Frustrating spins 1 on a triangulated polyhedron with 9 vertices

All 9 sites have spin s = 1. H = Σ J Sᵢ·Sⱼ over 21 bonds:
J = 1 on 1–3, 1–5, 2–3, 2–5, 3–4, 3–6, 3–7, 3–9, 4–5, 5–6, 5–8, 5–9
J = x on 1–2, 1–4, 2–9, 4–6, 6–7, 6–8, 7–8, 7–9, 8–9
As x rises from 0, bound the first point x* at which the ground state's total spin changes.

Bounds are rounded outwards (lower ones down, upper ones up), and the intercepts and slopes of the states' lines are rounded up. Percentages come from the printed bounds.

Write H = A + xB. For x ≤ 0, Lieb–Mattis applies to the sublattices {1,2,4,6,7,8,9} and {3,5}, of spins 7×1 = 7 and 2×1 = 2, so S = 5. Let E be the lowest energy with S = 5, and F that of the other 9 sectors. Certified diagonalization (0.3 s) gives, at x = 0:
S | multiplets | energy ≥ | slope ⟨B⟩ ≤
1 | 603 | −10.001 | 0.201
2 | 750 | −11.163 | 0.590
3 | 672 | −12.215 | 1.987
4 | 468 | −13.121 | 4.890
5 | 258 | −13.960 | 8.880
6 | 111 | −8.815 | 8.891
7 | 36 | −2.788 | 8.907
8 | 8 | 4.145 | 8.942
The 2 sectors left out have energy ≥ −8.001.

Split B into solvable pieces, with S(…) summing spins:
  0.5 S₆·S(4,7,8) ≥ −0.5×1×(3 + 1) = −2; likewise S₉·S(2,7,8)
  0.5 S₁·S(2,4) ≥ −0.5×1×(2 + 1) = −1.5
  0.5 S₂·S(1,9) ≥ −0.5×1×(2 + 1) = −1.5; likewise S₄·S(1,6)
  0.25 S(6,7,8)² ≥ 0; likewise S(7,8,9)²
Pairs in several pieces get their full J: 2×0.5 = 1 on 1–2, 2–9, 6–7, 7–8 (and pairs equivalent by symmetry). Subtract the squares' s(s+1) terms, 1.5×2 = 3. So B ≥ −2×2 − 1.5 − 2×1.5 − 3 = −11.5. By Weyl, F ≥ −13.121 − 11.5x while E's state at x = 0 gives E ≤ −13.959 + 8.88x, so x* ≥ 0.838/20.38 ≥ 0.0411.

E and F are concave, so they lie above their chords and below their states' lines ⟨A⟩ + x⟨B⟩. The spin holds while one of E's lines is under F's chords, and has changed once one of F's lines is under E's chords. A coarse scan first finds the spin changed at x = 0.5, so start there.
x = 0.5: E ≥ −9.544 with line −13.924 + 8.762x, and F ≥ −11.239 (S = 3) with line −12.198 + 1.92x.
  −13.959 + 8.88x minus F's chord is −0.838 at 0 and 1.72 at 0.5, so x* ≥ 0.5×0.838/2.558 ≥ 0.163.
  S = 4's line from x = 0, −13.12 + 4.89x, minus E's chord is 0.84 at 0 and −1.131 at 0.5, so x* ≤ 0.5×0.84/1.971 ≤ 0.214.
x = 0.2: E ≥ −12.187 with line −13.956 + 8.847x, and F ≥ −12.145 (S = 4) with line −13.117 + 4.868x.
  [0, 0.2] is safe: at worst, at 0.2, −12.186 < −12.145.
  −13.956 + 8.847x minus F's chord is −0.0416 at 0.2 and 1.7065 at 0.5, so x* ≥ 0.2 + 0.3×0.0416/1.7481 ≥ 0.2071.
  −13.117 + 4.868x minus E's chord is 0.0436 at 0.2 and −1.139 at 0.5, so x* ≤ 0.2 + 0.3×0.0436/1.1826 ≤ 0.2111.
x = 0.213: E ≥ −12.0717 with line −13.9554 + 8.8444x, and F ≥ −12.0811 (S = 4) with line −13.1175 + 4.8663x.
  −13.956 + 8.847x minus F's chord is −0.0416 at 0.2 and 0.009511 at 0.213, so x* ≥ 0.2 + 0.013×0.0416/0.051111 ≥ 0.2105.
  −13.1175 + 4.8663x minus E's chord is 0.04276 at 0.2 and −0.0092781 at 0.213, so x* ≤ 0.2 + 0.013×0.04276/0.0520381 ≤ 0.2107.

So 0.2105 ≤ x* ≤ 0.2107. The width is 0.095% of the lower end, and Weyl's bound reached 20% of that end. To first order in x, S = 4 would cross at (−13.121 + 13.96)/(8.88 − 4.89) ≈ 0.210. Classical spins start to cant near 0.208. Further diagonalization finds a ground state with S = 4 at x = 0.212; S = 3 at x = 0.5; S = 0 at x = 1 and 1.5; S = 1 at x = 2 and 3; S = 0 at x = 5 and 10.